Sum-rule bounds on the polarizability of CBr₂

CBr₂ lies in the yz plane, with z pointing from C along the bisector of its two equal bonds. It has C–Br = 1.90 Å and ∠BrCBr = 111°. Ĥ is the Coulomb Hamiltonian of 8 electrons (68 more are frozen) in 8 orbitals: 5b₁² 5a₂² 13b₂² 15a₁² of Hartree–Fock (RHF) in aug-cc-pVDZ, and the 4 virtual combinations spanning their coupled response to an electric field along y. Its rounded integrals define a finite-basis problem, not the continuum one. Energies are in Eh, with totals counted from E(RHF) = −5182.529 Eh. The Fock levels are 5b₁ −0.498 (85% on Br), 5a₂ −0.440 (100% on Br), 13b₂ −0.425 (99% on Br), 15a₁ −0.386 (55% on Br), v₁ 0.046, v₂ 0.165, v₃ 0.204 and v₄ 0.344. Percentages are uncertified weights of orbitals on sets of like atoms and, below, of vectors in excitations i → a of the RHF determinant (only the largest are listed).

ψ is the lowest of 468 ¹A₁ states (in C₂v). An excited state n, at ω above it, has strength s = |⟨n|Y|ψ⟩|², where Y sums the electrons' coordinates. Bound α_yy = 2Σs/ω in atomic units, from the sums m_k = Σsωᵏ, which are expectation values in ψ, and a sharp floor under ω. Bounds are rounded outwards. Widths are taken from the printed bounds; other table entries, intermediate steps and diagnostics use unrounded values.

Y takes ψ into 432 excited ¹B₂ states, as 33% 13b₂ → v₃, 32% 5a₂ → v₁ and 27% 15a₁ → v₂. The lowest (81% 5a₂ → v₁) has ω ≥ Δ = 0.245. Both ψ and Δ come from an untimed diagonalization, and are then verified. The sums are m₀ = 11.8406, m₁ = 4.66446, m₂ = 1.94680 and m₃ = 0.881512. Putting every ω at Δ gives Unsöld's α_yy ≤ 2m₀/Δ = 23.681/0.245 ≈ 96.7. The mean is a₁ = m₁/m₀ = 0.39394, so by convexity α_yy ≥ 23.681/0.39394 ≈ 60.1. With the variance b₁² = m₂/m₀ − a₁² ≈ 0.00923, the worst case is a 2×2 matrix with elements a₁, b₁ and a* that has one level at Δ. That needs a* = 0.245 + 0.00923/(0.39394 − 0.245) ≈ 0.3070, so α_yy ≤ 23.681/(0.39394 − 0.00923/0.3070) ≈ 65.1. From m₃ the true element is a₂ ≈ 0.6546, and 23.681/(0.39394 − 0.00923/0.6546) ≈ 62.3 is a lower bound again. In general the sums through m_2k fix k Lanczos steps, and α_yy = 2m₀/(a₁ − b₁²/(a₂ − b₂²/…)). As the derivatives of 1/ω alternate in sign, this is too low when cut off after a_k (Gauss), and too high when closed by the a* that puts a pole at Δ (Radau):
k | a_k | b_k | a* | α_yy ≥ | ≤ | width/middle
1 | 0.3939 | 0.09607 | 0.3070 | 60.1 | 65.1 | 8.0%
2 | 0.6546 | 0.4090 | 0.7261 | 62.3 | 63.7 | 2.2%
3 | 1.096 | 0.4101 | 0.6999 | 63.05 | 63.35 | 0.47%
4 | 1.181 | 0.5476 | 0.8681 | 63.204 | 63.285 | 0.13%
5 | 1.403 | 0.5555 | 0.8221 | 63.245 | 63.267 | 0.035%
6 | 1.556 | 0.7318 | 0.9746 | 63.2545 | 63.2614 | 0.011%

The 6 steps take 1 ms. At k = 2, Gauss puts the rounded strengths 10.69 at 0.362 and 1.15 at 0.686, and Radau 2.30 at 0.245, 9.44 at 0.423 and 0.10 at 1.107. The uncertified spectrum's main lines are 1.15 at 0.246 (81% 5a₂ → v₁), 3.26 at 0.323 (81% 15a₁ → v₂) and 6.91 at 0.430 (89% 13b₂ → v₃). Radau's pole at Δ gives 30% of its bound, and the real level 15% of α_yy. The upper side has 29% of the unrounded slack. The oscillator strengths sum to 2m₁ = 9.33, against 8 active electrons, and Kirkwood's continuum formula 4m₀²/8 = 70.10 is no lower bound here: it exceeds the upper one.

For comparison, coupled Hartree–Fock with all electrons and all of aug-cc-pVDZ gives α_yy = 79.0 (uncertified). At a frequency ν < 0.245, 2/ω becomes 1/(ω − ν) + 1/(ω + ν). At k = 6, the ν² coefficient of α_yy lies in [525.1, 527.0], and α_yy(ν) in:
ν | k = 1 | k = 2 | k = 6
0.073 | [62.2, 68.9] | [64.8, 66.9] | [66.212, 66.235]
0.15 | [70.3, 86.6] | [74.7, 81.4] | [78.73, 78.99]
0.22 | [87.3, 194.5] | [97.1, 158.6] | [120, 133]

Changing C–Br from 1.90 Å, with new orbitals:
C–Br | Δ | m₀ | a₁ | b₁ | α_yy at k = 1 | at k = 6
1.70 Å | 0.266 | 11.11 | 0.4070 | 0.0960 | [54.6, 58.7] | [57.3480, 57.3520]
2.20 Å | 0.222 | 12.58 | 0.3488 | 0.0954 | [72.1, 79.2] | [75.602, 75.615]

So α_yy rises at each step from 1.70 Å to 2.20 Å.